Sturmian bounds for LiH₇⁹⁺ as a piece of the diamond lattice

Nuclei 1–8, of charges 1, 1, 1, 1, 3, 1, 1, 1, are fixed at (0,0,3), (0,2,1), (1,1,2), (1,3,0), (2,0,1), (2,2,3), (3,1,0) and (3,3,2), in units of 0.8/√3. An electron in ℝ³, at distances r₁, …, r₈ from them, has H = −½Δ − 1/r₁ − 1/r₂ − 1/r₃ − 1/r₄ − 3/r₅ − 1/r₆ − 1/r₇ − 1/r₈ in atomic units. We enclose its ground energy E.

Bounds are rounded outwards (lower ones down, upper ones up), and the ratios Mv/v up for E's lower bound and down for its upper one. Gaps and percentages of −E come from the printed bounds.

The point group Cs makes the sites within {2,6} and {4,8} equivalent. The table gives the distances Rᵢⱼ, the potential of the other charges Zⱼ, and ⟨H⟩ (rounded up) in each nucleus's own 1s orbital. Distances, overlaps and matrices are shown rounded, but used unrounded.
site | to 1 | to 2 | to 3 | to 4 | to 5 | to 6 | to 7 | to 8 | Σ Zⱼ/Rᵢⱼ | 1s energy
1 | 0 | 1.31 | 0.8 | 2.01 | 1.31 | 1.31 | 2.01 | 2.01 | 6.57 | −5.88
2 | 1.31 | 0 | 0.8 | 0.8 | 1.31 | 1.31 | 1.53 | 1.53 | 7.63 | −6.42
3 | 0.8 | 0.8 | 0 | 1.31 | 0.8 | 0.8 | 1.31 | 1.31 | 9.80 | −7.18
4 | 2.01 | 0.8 | 1.31 | 0 | 1.53 | 1.53 | 1.31 | 1.31 | 6.65 | −5.97
5 | 1.31 | 1.31 | 0.8 | 1.53 | 0 | 1.31 | 0.8 | 1.53 | 6.10 | −10.5
7 | 2.01 | 1.53 | 1.31 | 1.31 | 0.8 | 1.53 | 0 | 1.31 | 7.85 | −6.41
Site 5 gives E ≤ −10.5, and merging all 10 units of charge gives E ≥ −50.

In the inner product of −½Δ + k²/2, k/rᵢ = Σₙ Pᵢₙ/n, where Pᵢₙ projects on the n² Sturmians of shell n about site i (hydrogen orbitals, all with exponent k). So H ≥ −k²/2 exactly when K = Σ ZᵢPᵢₙ/n is at most k (Birman–Schwinger). Past shell N, replacing 1/n by 1/(N+1) raises K and gives a lower bound on E, while replacing it by 0 gives an upper bound. As Σₙ Pᵢₙ = 1, either leaves a finite matrix.

For N = 1, K ≤ 5 + ½Σ ZᵢPᵢ₁, and that sum's nonzero eigenvalues are those of Mᵢⱼ = S(Rᵢⱼ)Zⱼ, with the overlap S(R) = (1+kR)e^(−kR). For a positive v, the top one lies between the least and greatest (Mv)ᵢ/vᵢ (Collatz–Wielandt). At k = 6.6, S(0.8) = 0.032, S(1.31) = 0.0017 and the rest are under 0.0005. Here are M, with its columns summed over equivalent sites, and a v:
M | 1 | 2,6 | 3 | 4,8 | 5 | 7 | v | Mv/v
1 | 1 | 0.003 | 0.032 | <0.001 | 0.005 | <0.001 | 1 | 1.041
2 | 0.002 | 1.002 | 0.032 | 0.032 | 0.005 | <0.001 | 1 | 1.074
3 | 0.032 | 0.064 | 1 | 0.003 | 0.096 | 0.002 | 1 | 1.198
4 | <0.001 | 0.032 | 0.002 | 1.002 | 0.001 | 0.002 | 1 | 1.040
5 | 0.002 | 0.003 | 0.032 | 0.001 | 3 | 0.032 | 1 | 3.071
7 | <0.001 | 0.001 | 0.002 | 0.003 | 0.096 | 1 | 1 | 1.103
So K ≤ 5 + 3.071/2 ≤ 6.6, and E ≥ −21.78.
For the upper bound, K ≥ Σ ZᵢPᵢ₁. At k = 3.2, S(0.8) = 0.275, S(1.31) = 0.079, S(1.53) = 0.044 and S(2.01) = 0.012. Here are M, with its columns summed over equivalent sites, and a v:
M | 1 | 2,6 | 3 | 4,8 | 5 | 7 | v | Mv/v
1 | 1 | 0.158 | 0.275 | 0.024 | 0.238 | 0.012 | 1 | 3.671
2 | 0.079 | 1.079 | 0.275 | 0.319 | 0.238 | 0.044 | 1 | 3.735
3 | 0.275 | 0.550 | 1 | 0.158 | 0.826 | 0.079 | 3 | 3.254
4 | 0.012 | 0.319 | 0.079 | 1.079 | 0.132 | 0.079 | 0 | –
5 | 0.079 | 0.158 | 0.275 | 0.088 | 3 | 0.275 | 7 | 3.230
7 | 0.012 | 0.088 | 0.079 | 0.158 | 0.826 | 1 | 2 | 4.058
So K reaches 3.230 ≥ 3.2, and E ≤ −5.12.

More shells, with k tuned, give these bounds in interval arithmetic. Only functions invariant under Cs are needed, as the ground state is positive.
N | functions | tail 10/(N+1) | lower | upper | gap/(−E) | time
1 | 6 | 5 | −21.2 | −5.3 | 148% | 60 ms
2 | 26 | 10/3 | −14.5 | −7.1 | 69% | 50 ms
3 | 68 | 5/2 | −12.2 | −8.9 | 31% | 70 ms
4 | 140 | 2 | −11.4 | −9.9 | 14% | 0.1 s
6 | 406 | 10/7 | −11.00 | −10.60 | 3.7% | 0.4 s
8 | 888 | 10/9 | −10.91 | −10.73 | 1.7% | 1.5 s
10 | 1650 | 10/11 | −10.877 | −10.779 | 0.91% | 5.0 s
From N = 6 to 10 the gap falls like N^−2.8. The upper bound passes site 5's −10.5 by N = 6. An uncertified Ritz calculation in 389 Gaussians gives −10.839.

A cut only misprices the weight beyond it. Here, uncertified, are the N = 10 trial state's weights ⟨Pᵢₙ⟩ in percent, the Gaussians' ⟨1/rᵢ⟩ = −∂E/∂Zᵢ, and the same derivative of the N = 2 lower bound.
site | n=1 | 2 | 3 | 4 | 5 | 6 | n>6 | ⟨1/rᵢ⟩ | at N=2
1 | 0.8 | 6.2 | 21.7 | 32.8 | 19.7 | 6.4 | 12.4 | 0.817 | 1.72
2 | 1.6 | 9.1 | 25.0 | 31.2 | 15.7 | 5.5 | 11.9 | 0.875 | 1.72
3 | 14.7 | 34.1 | 31.7 | 10.5 | 3.4 | 1.6 | 4.0 | 1.47 | 1.84
4 | 0.4 | 3.4 | 14.0 | 28.7 | 26.2 | 10.1 | 17.2 | 0.720 | 1.72
5 | 72.2 | 21.7 | 5.1 | 0.8 | 0.1 | <0.1 | 0.1 | 2.80 | 5.13
7 | 6.1 | 26.2 | 39.8 | 18.0 | 3.9 | 1.8 | 4.2 | 1.23 | 1.83
So ⟨−½Δ⟩ ≈ −10.84 + 0.817 + 2×0.875 + 1.47 + 2×0.720 + 3×2.80 + 1.23 ≈ 4.3. Cutting only some sites from 8 shells to 2 drops the lower bound from −10.91 to −11.85 for {4,8} (8.7% of −E), −11.64 for {2,6} (6.8%), −11.27 for {1} (3.3%), −11.05 for {7} (1.3%), −11.03 for {3} (1.1%) and −10.92 for {5} (0.093%).

Changing the charge of {2,6}, at N = 8:
charge | E
0.25 | [−9.63, −9.46]
0.5 | [−10.05, −9.87]
0.75 | [−10.48, −10.30]
1 | [−10.91, −10.73]
1.25 | [−11.36, −11.17]
1.5 | [−11.81, −11.63]
E is concave in it, with slope −2⟨1/r₂⟩. So the chords from 1 to 0.25 and 1.5 prove 0.73 ≤ ⟨1/r₂⟩ ≤ 1.08.